Two electrons in a prolate quantum dot

Two electrons in a trap with frequencies 1.5, 1.5 and 1 have the relative Hamiltonian H = p² + ¼[2.25(x² + y²) + z²] + λ/r on ℝ³, in oscillator units, with λ = 4. E₁ ≤ E₂ ≤ … are its triplet levels that are even in z, with angular momentum 1 about that axis.

Bounds, including ρ, are rounded outwards (lower ones down, upper ones up). Gaps come from the printed numbers.

At λ = 0, the levels (i + ½) + 1.5(j + 1), with i even and j = 1, 3, …, begin with 3.5 at (0, 1), 5.5 at (2, 1), 6.5 at (0, 3), 7.5 at (4, 1), 8.5 at (2, 3) and 9.5 at (0, 5). The tangent 4/r ≥ 6/2.25 − 2r²/2.25³ takes 0.7023 off each squared trap frequency, leaving modes 0.5456 and 1.2441. So E₁ ≥ 5.427 from 2.6667 + 0.5 × 0.5456 + 2 × 1.2441 and E₂ ≥ 6.518 from 2.6667 + 2.5 × 0.5456 + 2 × 1.2441.

Trial functions are rᵏ Y(l, m = 1) exp(−0.3r²), with θ the angle from the z axis and |l| ≤ k ≤ D. H sends rᵏ to [l(l + 1) − k(k + 1)]rᵏ⁻² + λrᵏ⁻¹ + (1.2k + 1.8)rᵏ + (0.2025 − 0.3125 cos²θ)rᵏ⁺², and between l = 1, 3 and 5, cos²θ has diagonal 1/5, 7/15, 19/39 and couplings √(8/175) and √(40/693).

Levels rise with λ, and if Eₙ₊₁ ≥ ρ, a state with mean η < ρ and variance σ² proves Eₙ ≥ η − σ²/(ρ − η). So start from E₆ ≥ 9.5, and raise λ while the Ritz value of E₅ (D = 28) stays under that.
λ | Ritz values just below η | η − σ²/(ρ − η) | from here on
2.5 | 4.95, 6.54, 7.78, 8.40 | 9.4268 − (2.8×10⁻¹⁷)/(9.5 − 9.4268) | E₅ ≥ 9.426
4 | 5.74, 7.13, 8.49 | 8.9261 − (1.4×10⁻¹⁶)/(9.426 − 8.9261) | E₄ ≥ 8.926

At λ = 4, take ρ = 8.926. On the lowest three Ritz vectors, each negative eigenvalue μ of H − ρ against (H − ρ)² gives one of Lehmann's lower bounds ρ + 1/μ, from E₃ down. E₁'s gap is relative to its Coulomb shift 2.24.
D | functions | E₃ | E₂ | E₁ | σ² for E₁ | gap | time
4 | 6 | [7.95, 8.54] | [7.06, 7.33] | [5.7341, 5.7438] | 0.025 | 0.43% | 7 ms
6 | 12 | [8.461, 8.494] | [7.112, 7.149] | [5.73685, 5.73735] | 0.0015 | 0.022% | 8 ms
8 | 20 | [8.4877, 8.4910] | [7.1316, 7.1344] | [5.737073, 5.737093] | 6.1×10⁻⁵ | 0.00089% | 10 ms
12 | 42 | [8.490657, 8.490673] | [7.1336629, 7.1336674] | [5.737085569, 5.737085584] | 4.4×10⁻⁸ | 6.7×10⁻⁷% | 20 ms
For E₁ alone, ρ = 6.518 would have served too. E₁'s trial state has weights 0.9404, 0.0577, 0.0019 in l = 1, 3, 5, and under 0.0001 in each other l.